Is Seidl's plan optimal for five electrons with a softened Coulomb repulsion?

On a continuous line, the unit cells from x = 0 to 10 have constant densities ρ = A 0.1, B 0.2, C 0.5, D 0.8, E 0.9, F 0.9, G 0.8, H 0.5, J 0.2, K 0.1. Pairs at distance d repel with w = 1/√(d² + 1). V is the least mean repulsion of any plan, a joint distribution of the 5 positions with density ρ.

Bounds on V are rounded outwards (lower ones down, upper ones up), and percentages come from the printed numbers. Numbers after “at least” are rounded down, and those after “within” up, as is the constant κ.

With ∫xρ = 25 and ∫x²ρ ≈ 144.667, the mean d² of a pair is at most (1/2)(144.667 − 625/5) ≈ 9.834, which would need a fixed centre of mass. As w is falling and convex in d², V ≥ 3.038.

The running totals of ρ are 0.1, 0.3, 0.8, 1.6, 2.5, 3.4, 4.2, 4.7, 4.9, 5. Seidl's plan puts particles where they reach t, t + 1, t + 2, t + 3 and t + 4, for t uniform in (0, 1), moving linearly through
t | positions | repulsion, at the unrounded positions
0 | 0, 3.25, 4.44, 5.56, 6.75 | 3.861
0.1 | 1, 3.38, 4.56, 5.67, 6.88 | 4.060
0.2 | 1.5, 3.5, 4.67, 5.78, 7 | 4.178
0.3 | 2, 3.63, 4.78, 5.89, 7.2 | 4.286
0.4 | 2.2, 3.75, 4.89, 6, 7.4 | 4.284
0.5 | 2.4, 3.88, 5, 6.13, 7.6 | 4.283
0.6 | 2.6, 4, 5.11, 6.25, 7.8 | 4.284
0.7 | 2.8, 4.11, 5.22, 6.38, 8 | 4.286
0.8 | 3, 4.22, 5.33, 6.5, 8.5 | 4.178
0.9 | 3.13, 4.33, 5.44, 6.63, 9 | 4.060
1 | 3.25, 4.44, 5.56, 6.75, 10 | 3.861
Integrating over t gives V ≤ 4.1736. The plan would be optimal if w were convex in d, but w is concave below d ≈ 0.707. The tangent at d = 1.28 stays under w down to 0, and using it on that stretch makes w convex and gives V ≥ 4.1689. The two differ because neighbours come within 1.12.

A plan on cell centres becomes a continuous one, with the same distances, when all particles slide together across their cells. This one gives V ≤ 4.338:
probability | cells | d | repulsion, rounded
0.1 | ADEFG | 3, 4, 5, 6, 1, 2, 3, 1, 2, 1 | 4.251
0.1 | BDEFG | 2, 3, 4, 5, 1, 2, 3, 1, 2, 1 | 4.534
0.1 | BDEFH | 2, 3, 4, 6, 1, 2, 4, 1, 3, 2 | 4.038
0.1 | CDEFH | 1, 2, 3, 5, 1, 2, 4, 1, 3, 2 | 4.534
0.1 | CDEGH | 1, 2, 4, 5, 1, 3, 4, 2, 3, 1 | 4.329
0.1 | CDFGH | 1, 3, 4, 5, 2, 3, 4, 1, 2, 1 | 4.329
0.1 | CEFGH | 2, 3, 4, 5, 1, 2, 3, 1, 2, 1 | 4.534
0.1 | CEFGJ | 2, 3, 4, 6, 1, 2, 4, 1, 3, 2 | 4.038
0.1 | DEFGJ | 1, 2, 3, 5, 1, 2, 4, 1, 3, 2 | 4.534
0.1 | DEFGK | 1, 2, 3, 6, 1, 2, 5, 1, 4, 3 | 4.251

For a lower bound, take any plan and round each coordinate up or down at random, independently and without bias, to a mesh of spacing h. That adds a variance of h²/6 on average, so if w″ ≤ κ the repulsion rises by at most κh²/6 for each pair, or 5κh²/3 in all. Here w″ peaks at d² = 1.5, and κ = 0.203 suffices. Whatever the plan, each cell's weight goes equally to its ends, giving node occupations m. So for any potential u on the nodes, the rounded plan costs at least the mesh bound, Σmu + min(repulsion − Σu), minimized over all their configurations. For h = 1, with an optimal u rounded:
x = 0, 1, 2, 3, 4, 5, 6, 7, 8, 9, 10: m = 0.05, 0.15, 0.35, 0.65, 0.85, 0.9, 0.85, 0.65, 0.35, 0.15, 0.05; u = 0, 0.232, 0.515, 1.011, 1.345, 1.429, 1.372, 1.167, 0.671, 0.259, 0
Rounded down, Σmu is 5.5 and the minimum is −1.2943, with particles at 2, 4, 5, 6 and 8.

Finer meshes, with upper bounds from sliding plans across cells of side h (the best of which stands for V in gap/V), give
h | nodes | mesh bound | 5κh²/3, rounded up | V ≥ | V ≤ | gap/V | time
1 | 11 | 4.205 | 0.339 | 3.866 | 4.338 | 11% | 0.03 s
1/2 | 21 | 4.188 | 0.085 | 4.103 | 4.214 | 2.7% | 0.09 s
1/4 | 41 | 4.1778 | 0.0212 | 4.1566 | 4.1824 | 0.62% | 1 s

The best of these bounds are 4.1689 ≤ V ≤ 4.1736, so Seidl's plan is within 0.12%, but not proved optimal. Changing the range in w = 1/√(d² + s), and taking the better of the mesh h = 1/4 and the bounds from Seidl's plan:
s | V ≥ | V ≤ | Seidl's plan | which is
0.25 | 4.6999 | 4.7000 | 4.7000 | optimal, as the tangent at d = 0.64 leaves w unchanged at all its distances
2.25 | 3.6395 | 3.6453 | 3.6453 | within 0.16%, but not proved optimal
9 | 2.51972 | 2.52219 | 2.53080 | too high by at least 0.34%